Replacing the long-range repulsion in a 14-dot piece of the square lattice by a short-range lower bound

The dots, with one orbital each, lie on a square grid:

 1   2
 3   4   5   6   7
     8       9  10
    11  12  13
        14

The 16 nearest-neighbour bonds are 1–2, 3–4–5–6–7, 9–10, 11–12–13, 1–3, 2–4, 4–8, 6–9, 7–10, 8–11, 9–13 and 12–14. The Hamiltonian is H = −t Σ hᵢⱼ + U Σ nᵢ↑nᵢ↓ + Σ Vᵢⱼnᵢnⱼ, where hᵢⱼ = Σσ (c†ᵢσ cⱼσ + h.c.) hops along a bond. Here t = 1 and U = 4, so energies are in units of t. The last sum has each pair of dots once. At r spacings apart, Vᵢⱼ is 1/r rounded to 0.01.

E₀ is the lowest energy of this finite extended Hubbard model with three electrons. How much of the repulsion can a short-range model keep, while staying below it as an operator?

Bounds are rounded outwards (lower ones down, upper ones up), and the uniform repulsion W is rounded down. Errors come from the printed numbers.

Up to one-body terms the repulsion is ½Σᵢⱼ Vᵢⱼnᵢnⱼ, with Vᵢᵢ = U. Some of its rows are:
dot 1: 4.00, 1.00, 1.00, 0.71, 0.45, 0.32, 0.24, 0.45, 0.28, 0.22, 0.32, 0.28, 0.24, 0.22
dot 2: 1.00, 4.00, 0.71, 1.00, 0.71, 0.45, 0.32, 0.50, 0.35, 0.28, 0.33, 0.32, 0.28, 0.24
dot 3: 1.00, 0.71, 4.00, 1.00, 0.50, 0.33, 0.25, 0.71, 0.32, 0.24, 0.45, 0.35, 0.28, 0.28
dot 4: 0.71, 1.00, 1.00, 4.00, 1.00, 0.50, 0.33, 1.00, 0.45, 0.32, 0.50, 0.45, 0.35, 0.32
dot 5: 0.45, 0.71, 0.50, 1.00, 4.00, 1.00, 0.50, 0.71, 0.71, 0.45, 0.45, 0.50, 0.45, 0.33
dot 6: 0.32, 0.45, 0.33, 0.50, 1.00, 4.00, 1.00, 0.45, 1.00, 0.71, 0.35, 0.45, 0.50, 0.32

Put xᵢ = nᵢ − ρᵢ, with ρ = (0.23, 0.21, 0.22, 0.34, 0.11, 0.28, 0.22, 0.12, 0.29, 0.22, 0.17, 0.3, 0.2, 0.09) rounded from the density of H's numerical ground state and adjusted so that Σxᵢ = 0; all eigenvalues below are on such neutral vectors. If V − W is positive semidefinite on them, dropping ½x·(V − W)x can only lower the energy. This is Onsager's argument, and it leaves the repulsion W and a one-body potential. The simpler model's ground state, tried in the full H, also gives an upper bound. A uniform on-site W can be as large as V's least eigenvalue, 2.617, whose charge pattern is (0.21, −0.26, −0.27, 0.57, −0.34, 0.41, −0.21, −0.22, −0.23, 0.14, 0.16, −0.04, 0.13, −0.03). With W = 2.61, the dropped term's mean in H's numerical ground state is spread over V's eigenvectors as follows.

eigenvalue v | ⟨x²⟩ along it | ½(v − 2.61)⟨x²⟩
2.617 | 0.2425 | 0.001
2.671 | 0.2450 | 0.007
2.763 | 0.2333 | 0.018
2.850 | 0.1929 | 0.023
2.885 | 0.1719 | 0.024
2.988 | 0.2065 | 0.039
3.217 | 0.2035 | 0.062
3.228 | 0.2115 | 0.065
3.491 | 0.1771 | 0.078
3.642 | 0.1768 | 0.091
3.983 | 0.1506 | 0.103
5.049 | 0.0865 | 0.105
5.727 | 0.0514 | 0.080

A small semidefinite program then chooses, for each of three ranges, a W that is positive semidefinite on neutral vectors and makes that mean nearly least, and V − W ⪰ 0 is checked exactly after rounding. The longest-ranged W is not shown. The table has each entry where some W isn't 0.

dot or pair | V | W on-site | W up to one bond
1 | 4.00 | 2.61 | 3.31
2 | 4.00 | 2.82 | 3.00
3 | 4.00 | 2.88 | 3.23
4 | 4.00 | 2.31 | 3.07
5 | 4.00 | 2.92 | 2.94
6 | 4.00 | 2.33 | 3.33
7 | 4.00 | 2.84 | 3.51
8 | 4.00 | 2.88 | 2.68
9 | 4.00 | 2.65 | 2.78
10 | 4.00 | 2.68 | 2.93
11 | 4.00 | 2.63 | 3.37
12 | 4.00 | 2.67 | 3.23
13 | 4.00 | 2.82 | 3.22
14 | 4.00 | 3.19 | 2.75
1–2 | 1.00 | 0 | 0.24
1–3 | 1.00 | 0 | 0.36
2–4 | 1.00 | 0 | 0.14
3–4 | 1.00 | 0 | 0.22
4–5 | 1.00 | 0 | 0.26
4–8 | 1.00 | 0 | 0.22
5–6 | 1.00 | 0 | 0.37
6–7 | 1.00 | 0 | 0.49
6–9 | 1.00 | 0 | 0.20
7–10 | 1.00 | 0 | 0.37
8–11 | 1.00 | 0 | 0.28
9–10 | 1.00 | 0 | 0.02
9–13 | 1.00 | 0 | 0.20
11–12 | 1.00 | 0 | 0.45
12–13 | 1.00 | 0 | 0.38
12–14 | 1.00 | 0 | 0.36

Each interacting model's energy is certified by Cholesky factorization in every spin sector, in about 0.3 s. The best determinant found gives −5.234, which is 0.102 above the last row's upper bound. Errors are measured from that bound, as shares of this correlation energy.

W | largest eigenvalue of V − W | dropped term's mean in H's state | Σ⟨nᵢ↑nᵢ↓⟩ in the simpler model | E₀ ≥ | E₀ ≤ | lower bound's error
none (Hartree) | 5.73 | 3.763 | 0.16 | −9.363 | −4.936 | 3948%
uniform on-site | 3.12 | 0.696 | 0.06 | −6.085 | −5.272 | 734%
on-site | 3.05 | 0.609 | 0.06 | −6.003 | −5.264 | 654%
up to one bond | 2.16 | 0.272 | 0.04 | −5.628 | −5.313 | 286%
up to two bonds | 1.04 | 0.101 | 0.03 | −5.440 | −5.333 | 102%
all of V | 0.00 | 0.000 | 0.03 | −5.337 | −5.336 | –

Cutting V off in the fluctuations x, while keeping the one-body potential, isn't safe. Taking U alone or U and the bonds' Vᵢⱼ as W leaves least eigenvalues of −1.38 and −1.26 in V − W, and gives energies of about −4.426 and −5.032, both above E₀.